Staging in an intercalation compound, with V₂, V₃, V₄, V₅ and μ

Each gallery of an infinite layered host is empty or full, n = 0 or 1, and full galleries must be at least 2 apart. The energy is the sum over i of w = V₂nᵢ₋₂nᵢ + V₃nᵢ₋₃nᵢ + V₄nᵢ₋₄nᵢ + V₅nᵢ₋₅nᵢ − μnᵢ. Bound the least energy per gallery, E₀, over all sequences, for (V₂, V₃, V₄, V₅, μ) = (2, 2, 1, 3, 3), (−1, −1, 1, 1, 2) and (−3, 4, 3, −2, 1).

A sequence is a walk v → v′ on 13 states, the last five symbols, and w(x) is the cost of appending x, with × if that is forbidden. For any function u, u(v′) − u(v) telescopes, so E₀ ≥ min [w + u(v′) − u(v)] over all steps. Any cycle's mean cost is an upper bound, and the best u reaches the minimum mean cycle.

For (2, 2, 1, 3, 3), no step is cheaper than appending 1 to 00000, so E₀ ≥ −3. Howard's policy iteration chooses one step p from each state, at first the cheapest. It keeps the best cycle, reroutes the states that miss it, and solves u(v) = w − (cycle mean) + u(v′) along p. The next round takes the steps of least w + u(v′). The table gives each round's p, after rerouting, and its u.

v | w(0) | w(1) | p₁ | u₁
00000 | 0 | −3 | 1 | −2
00001 | 0 | × | 0 | 1/2
00010 | 0 | −1 | 1 | 0
00100 | 0 | −1 | 0 | −1/2
00101 | 0 | × | 0 | 1/2
01000 | 0 | −2 | 1 | −1
01001 | 0 | × | 0 | 1/2
01010 | 0 | 0 | 0 | 0
10000 | 0 | 0 | 0 | −3/2
10001 | 0 | × | 0 | 1/2
10010 | 0 | 2 | 0 | 0
10100 | 0 | 2 | 0 | −1/2
10101 | 0 | × | 0 | 1/2

Round 1: repeating (100010) gives E₀ ≤ −1/2. Take u = u₁. Then no excess Δ = w + u(v′) − u(v) + 1/2 is negative:

v | u | Δ(0) | Δ(1)
00000 | −2 | 1/2 | 0
00001 | 1/2 | 0 | ×
00010 | 0 | 0 | 0
00100 | −1/2 | 0 | 1/2
00101 | 1/2 | 0 | ×
01000 | −1 | 0 | 0
01001 | 1/2 | 0 | ×
01010 | 0 | 0 | 1
10000 | −3/2 | 0 | 5/2
10001 | 1/2 | 0 | ×
10010 | 0 | 0 | 3
10100 | −1/2 | 0 | 7/2
10101 | 1/2 | 0 | ×

Δ vanishes along 10001 → 00010 → 00100 → 01000 → 10001, which repeats (0001), which is stage 4, so E₀ = (V₄ − μ)/4 = −1/2. Other cycles, such as (000001) and (000101), have no excess either. In all, 12 steps on 10 states lie on such cycles. The largest eigenvalue of their adjacency matrix is the root 1.2720 of x⁴ − x² − 1, whose logarithm, 0.241, is the residual entropy per gallery. Now vary μ alone. As E₀ is concave, certificates at the crossings and limits (not shown) prove the whole table.

a ground state | E₀ | range
(0) | 0 | μ ≤ 0
(000001) | −μ/6 | 0 ≤ μ ≤ 3
(000101) | (3 − 2μ)/6 | 3 ≤ μ ≤ 6
(01) | (3 − μ)/2 | μ ≥ 6

For (−1, −1, 1, 1, 2), no step is cheaper than appending 1 to 00010, so E₀ ≥ −1 − 2 = −3.

v | w(0) | w(1) | p₁ | u₁
00000 | 0 | −2 | 1 | −1
00001 | 0 | × | 0 | 0
00010 | 0 | −3 | 1 | −1
00100 | 0 | −3 | 1 | −1
00101 | 0 | × | 0 | 1
01000 | 0 | −1 | 1 | 0
01001 | 0 | × | 0 | 1
01010 | 0 | −2 | 1 | 0
10000 | 0 | −1 | 1 | 0
10001 | 0 | × | 0 | 0
10010 | 0 | −2 | 1 | 0
10100 | 0 | −2 | 1 | 0
10101 | 0 | × | 0 | 1

Round 1: repeating (10) gives E₀ ≤ −1. Take u = u₁. Then no excess Δ = w + u(v′) − u(v) + 1 is negative:

v | u | Δ(0) | Δ(1)
00000 | −1 | 1 | 0
00001 | 0 | 0 | ×
00010 | −1 | 1 | 0
00100 | −1 | 2 | 0
00101 | 1 | 0 | ×
01000 | 0 | 1 | 0
01001 | 1 | 0 | ×
01010 | 0 | 1 | 0
10000 | 0 | 0 | 0
10001 | 0 | 0 | ×
10010 | 0 | 0 | 0
10100 | 0 | 1 | 0
10101 | 1 | 0 | ×

Δ vanishes along 10101 → 01010 → 10101, which repeats (01), which is stage 2, so E₀ = (V₂ + V₄ − μ)/2 = −1. The only other such cycle, (001), shares no state with it, so there is no residual entropy. Now vary μ alone.

a ground state | E₀ | range
(0) | 0 | μ ≤ −1
(001) | (−1 − μ)/3 | −1 ≤ μ ≤ 2
(01) | −μ/2 | μ ≥ 2

For (−3, 4, 3, −2, 1), no step is cheaper than appending 1 to 10010, so E₀ ≥ −3 − 2 − 1 = −6.

v | w(0) | w(1) | p₁ | u₁ | p₂ | u₂ | p₃ | u₃
00000 | 0 | −1 | 1 | −3 | 1 | −2/5 | 1 | −2
00001 | 0 | × | 0 | −5/2 | 0 | 0 | 0 | −2
00010 | 0 | −4 | 1 | −3 | 0 | −3/5 | 1 | −3
00100 | 0 | 3 | 0 | −4 | 0 | −6/5 | 0 | −2
00101 | 0 | × | 0 | 1/2 | 0 | 0 | 0 | 0
01000 | 0 | 2 | 0 | −9/2 | 0 | −9/5 | 0 | −3
01001 | 0 | × | 0 | −9/2 | 0 | −24/5 | 0 | −4
01010 | 0 | −1 | 1 | 0 | 0 | −3/5 | 0 | −1
10000 | 0 | −3 | 1 | −5 | 1 | −12/5 | 1 | −4
10001 | 0 | × | 0 | −5/2 | 0 | 0 | 0 | −2
10010 | 0 | −6 | 1 | −5 | 1 | −27/5 | 1 | −5
10100 | 0 | 1 | 0 | −4 | 0 | −6/5 | 1 | −2
10101 | 0 | × | 0 | 1/2 | 0 | 0 | 0 | 0

Gaps are relative to the full range of the energy per gallery, from the minimum to the maximum mean cycle, 2.
Round 1: repeating (10) gives E₀ ≤ −1/2. The worst step, 01010 → 10100, gives E₀ ≥ −4, a gap of 175%.
Round 2: repeating (00001) gives E₀ ≤ −3/5. The worst step, 00010 → 00101, gives E₀ ≥ −4 + 3/5 = −17/5, a gap of 140%.
Round 3: repeating (00101) gives E₀ ≤ −1. Take u = u₃. Then no excess Δ = w + u(v′) − u(v) + 1 is negative:

v | u | Δ(0) | Δ(1)
00000 | −2 | 1 | 0
00001 | −2 | 0 | ×
00010 | −3 | 2 | 0
00100 | −2 | 0 | 2
00101 | 0 | 0 | ×
01000 | −3 | 0 | 4
01001 | −4 | 0 | ×
01010 | −1 | 0 | 1
10000 | −4 | 3 | 0
10001 | −2 | 0 | ×
10010 | −5 | 4 | 0
10100 | −2 | 0 | 0
10101 | 0 | 0 | ×

Δ vanishes along 00101 → 01010 → 10100 → 01001 → 10010 → 00101, which repeats (00101), with spacings 3 and 2, so E₀ = (V₂ + V₃ + 2V₅ − 2μ)/5 = −1. Other cycles, such as (0000101), have no excess either. In all, 10 steps on 9 states lie on such cycles. The largest eigenvalue of their adjacency matrix is the root 1.1237 of x⁵ + x⁴ − x² − x − 1, whose logarithm, 0.117, is the residual entropy per gallery. Now vary μ alone.

a ground state | E₀ | range
(0) | 0 | μ ≤ −5/2
(0000101) | (−5 − 2μ)/7 | −5/2 ≤ μ ≤ 1
(00101) | (−3 − 2μ)/5 | 1 ≤ μ ≤ 6
(01) | −μ/2 | μ ≥ 6